A Robin wall in a quadratic-plus-quartic potential

(a) A particle on x > 0, with ψ′(0) = −2ψ(0), has H = −d²/dx² + V with V = x⁴/4 + 9x² (ħ²/2m = 1). Enclose its lowest energy E₀.
(b) As in (a), with V = 4x⁴ + 9x².

Bounds are rounded outwards (lower ones down, upper ones up). Gaps and percentages come from the rounded numbers as printed.

(a) The energy is ∫(ψ′² + Vψ²) − 2ψ(0)². Completing the square with any W gives ∫((ψ′ + Wψ)² + Uψ²), with U = V + W′ − W², plus a boundary term. The boundary term is (W(0) − 2)ψ(0)², so W(0) = 2 gives E₀ ≥ inf U.

For W = 2, U = x⁴/4 + 9x² − 4, and
  U + 4 = x⁴/4 + 9x² ≥ 0
so E₀ ≥ −4.

With W = 2 + ax, inf U is largest near a = 0.925. For W = 2 + x, U = x⁴/4 + 9x² + 1 − (x² + 4x + 4), and
  U + 7/2 = x⁴/4 + 8x² − 4x + 1/2 = 8(x − 1/4)² + x⁴/4 ≥ 0
so E₀ ≥ −7/2 = −3.5.

With W = 2 + ax + bx², inf U is largest near a = 0.902 and b = 0.470. For W = 2 + x + 2x²/5, U = x⁴/4 + 9x² + 4x/5 + 1 − (4x⁴/25 + 4x³/5 + 13x²/5 + 4x + 4), and
  U + 171/50 = 9x⁴/100 − 4x³/5 + 32x²/5 − 16x/5 + 21/50 = (9/100)(x² − 40x/9 + 1)² + (48/11)(x − 11/40)² + 389x²/4950 ≥ 0
so E₀ ≥ −171/50 = −3.42.

Upper bound. In this form of the energy a trial state needs no condition at 0. Take ψ = (1 + 2x)φ with φ = e^(−15x/4), so that ψ′/φ = −15x/2 − 7/4. Averaging over the normalized φ², ⟨xⁿ⁺¹⟩/⟨xⁿ⟩ = 2(n + 1)/15, so ⟨x⟩ = 2/15, ⟨x²⟩ = 8/225, ⟨x³⟩ = 16/1125, ⟨x⁴⟩ = 128/16875, ⟨x⁵⟩ = 256/50625 and ⟨x⁶⟩ = 1024/253125. Then
  norm = ⟨4x² + 4x + 1⟩ = 32/225 + 8/15 + 1 = 377/225
  kinetic = ⟨225x²/4 + 105x/4 + 49/16⟩ = 2 + 7/2 + 49/16 = 137/16
  potential = ⟨x⁶ + x⁵ + 145x⁴/4 + 36x³ + 9x²⟩ = 1024/253125 + 256/50625 + 928/3375 + 64/125 + 8/25 = 94168/84375
Also ψ(0)²/∫φ² = 15/2, so E₀ ≤ (137/16 + 94168/84375 − 15)/(377/225) < −3.175.

So −3.420 ≤ E₀ ≤ −3.175, a gap of 31% of the height above the sum of min V and the bare contact level (0.802). Numerically (uncertified) E₀ ≈ −3.1980. On the same scale the lower bounds −4.000, −3.500 and −3.420 miss it by 100%, 38% and 28%, and the upper by 2.9%.

(b) The boundary term is (W(0) − 2)ψ(0)², so W(0) = 2 gives E₀ ≥ inf U.

For W = 2, U = 4x⁴ + 9x² − 4, and
  U + 4 = 4x⁴ + 9x² ≥ 0
so E₀ ≥ −4.

With W = 2 + ax, inf U is largest near a = 0.958. For W = 2 + x, U = 4x⁴ + 9x² + 1 − (x² + 4x + 4), and
  U + 7/2 = 4x⁴ + 8x² − 4x + 1/2 = 8(x − 1/4)² + 4x⁴ ≥ 0
so E₀ ≥ −7/2 = −3.5.

Upper bound. Take ψ = (1 + 7x/3)φ with φ = e^(−4x), so that ψ′/φ = −28x/3 − 5/3. Averaging over the normalized φ², ⟨xⁿ⁺¹⟩/⟨xⁿ⟩ = (n + 1)/8, so ⟨x⟩ = 1/8, ⟨x²⟩ = 1/32, ⟨x³⟩ = 3/256, ⟨x⁴⟩ = 3/512, ⟨x⁵⟩ = 15/4096 and ⟨x⁶⟩ = 45/16384. Then
  norm = ⟨49x²/9 + 14x/3 + 1⟩ = 49/288 + 7/12 + 1 = 505/288
  kinetic = ⟨784x²/9 + 280x/9 + 25/9⟩ = 49/18 + 35/9 + 25/9 = 169/18
  potential = ⟨196x⁶/9 + 56x⁵/3 + 53x⁴ + 42x³ + 9x²⟩ = 245/4096 + 35/512 + 159/512 + 63/128 + 9/32 = 4965/4096
Also ψ(0)²/∫φ² = 8, so E₀ ≤ (169/18 + 4965/4096 − 16)/(505/288) < −3.079.

So −3.500 ≤ E₀ ≤ −3.079, a gap of 48% of the height above the sum of min V and the bare contact level (0.878). Numerically (uncertified) E₀ ≈ −3.1222. On the same scale the lower bounds −4.000 and −3.500 miss it by 100% and 43%, and the upper by 4.9%.